How low can the lattice energy of rigid-ion Ba₂V₂O₇ be, over all crystal structures?

Ions are modelled as classical hard spheres with central point charges: Ba²⁺ of radius 1.4 Å, V⁵⁺ of radius 0.45 Å and O²⁻ of radius 1.4 Å. Two ions that don't overlap have the energy Z_i Z_j/r, with r in Å, so the unit is e²/(4πε₀ Å), about 14.4 eV. The radii only define a model, which needn't reproduce a real compound. Bound E₀, the infimum of the Ewald energy per formula unit over all periodic arrangements with the composition Ba₂V₂O₇, at any density and with any cell.

Bounds are rounded outwards (lower ones down, upper ones up). Gaps come from the printed bounds.

Onsager spreads each charge over its ion's surface. By Newton's theorem no pair energy changes, and the total with the self-energies Z²/(2R) is a nonnegative field energy. So E₀ ≥ −(8/1.4 + 50/0.45 + 28/1.4)/2 ≈ −(5.7143 + 111.1111 + 20)/2 ≥ −68.5. Shells of like sign may overlap, since that only lowers their repulsion. So the cations' shells can grow by δ if the anions' shrink by δ. The best δ solves 8/(1.4 + δ)² + 50/(0.45 + δ)² = 28/(1.4 − δ)², and δ = 0.62 gives E₀ ≥ −(8/2.02 + 50/1.07 + 28/0.78)/2 ≈ −(3.9604 + 46.729 + 35.8974)/2 ≥ −43.3.

The contact distances are Ba–Ba 2.8, Ba–V 1.85, Ba–O 2.8, V–V 0.9, V–O 1.85, O–O 2.8, and the radius ratios are 1.00 and 0.32. Each structure type (or its antitype) below has its free parameters tuned within a range and is shrunk until ions touch. Only the nearest shells are listed.
type | O around Ba | O around V | touching, to 0.5% | volume (Å³) | E, at most
pyrochlore | 2 at 2.80, 6 at 3.50 | 6 at 2.36, 6 at 4.45 | Ba–O | 270 | −27.49
The first is Fd-3m (origin choice 1) with a = 12.93, Ba at (5/8, 5/8, 5/8), V at (1/8, 1/8, 1/8), O at (0.17, 0, 0) and (1/2, 1/2, 1/2).
The pyrochlore type lies 15.81 above the better smearing bound. No shells overlap in it, so all of that is field energy.

More generally, replace each pair energy by a smooth h_ij(r) that is no larger beyond contact. If the matrix of Fourier transforms ĥ_ij(k) is positive semidefinite, the sum of h over all pairs and self-pairs is a sum of squares over k, so E₀ ≥ −[2h_BaBa(0) + 2h_VV(0) + 7h_OO(0)]/2. A semidefinite program takes h_ij as a Gaussian-smoothed pair energy plus a polynomial in r² times a Gaussian, and interval arithmetic verifies it. Its dual is the relaxed optimum, a set of neighbour shells (uncertified, and counted only above 0.02 neighbours) that no crystal need have. Gaps are relative to the best lattice energy found.
method | O touching Ba | O touching V | h_BaBa(0), h_VV(0), h_OO(0) | lower bound | gap | seconds (per Gaussian width)
ionic radii | – | – | 2.857, 55.556, 2.857 | −68.5 | 149% | –
shifted radii | – | – | 1.980, 23.364, 5.128 | −43.3 | 58% | –
degree 3 | 2.68 | 8.31 | 1.751, 17.525, 5.069 | −37.02 | 35% | 0.95
degree 7 | 2.71 | 7.14 | 1.655, 16.791, 4.919 | −35.67 | 30% | 1.2
degree 15 | 2.57 | 7.08 | 1.638, 16.791, 4.900 | −35.58 | 29% | 2.0
degree 23 | 2.57 | 7.08 | 1.638, 16.793, 4.898 | −35.58 | 29% | 6.6
So −35.58 ≤ E₀ ≤ −27.49.

nearest shells | relaxed optimum | pyrochlore type
Ba around Ba | 1.73 at 6.23, 0.22 at 7.50 | 6 at 4.57, 12 at 7.92
V around Ba | 3.03 at 4.30, 4.04 at 6.49 | 6 at 4.57, 6 at 6.47
O around Ba | 2.57 at 2.80, 6.42 at 4.68 | 2 at 2.80, 6 at 3.50
V around V | 9.49 at 3.38, 3.97 at 4.13 | 6 at 4.57, 12 at 7.92
O around V | 7.08 at 1.85, 25.5 at 3.71 | 6 at 2.36, 6 at 4.45
O around O | 12.5 at 2.80, 11.6 at 4.25 | 3.43 at 3.11, 3.43 at 3.55
Without the hard cores between like charges, the bound falls to −38.8, and the optimum has O–O pairs at 2.08.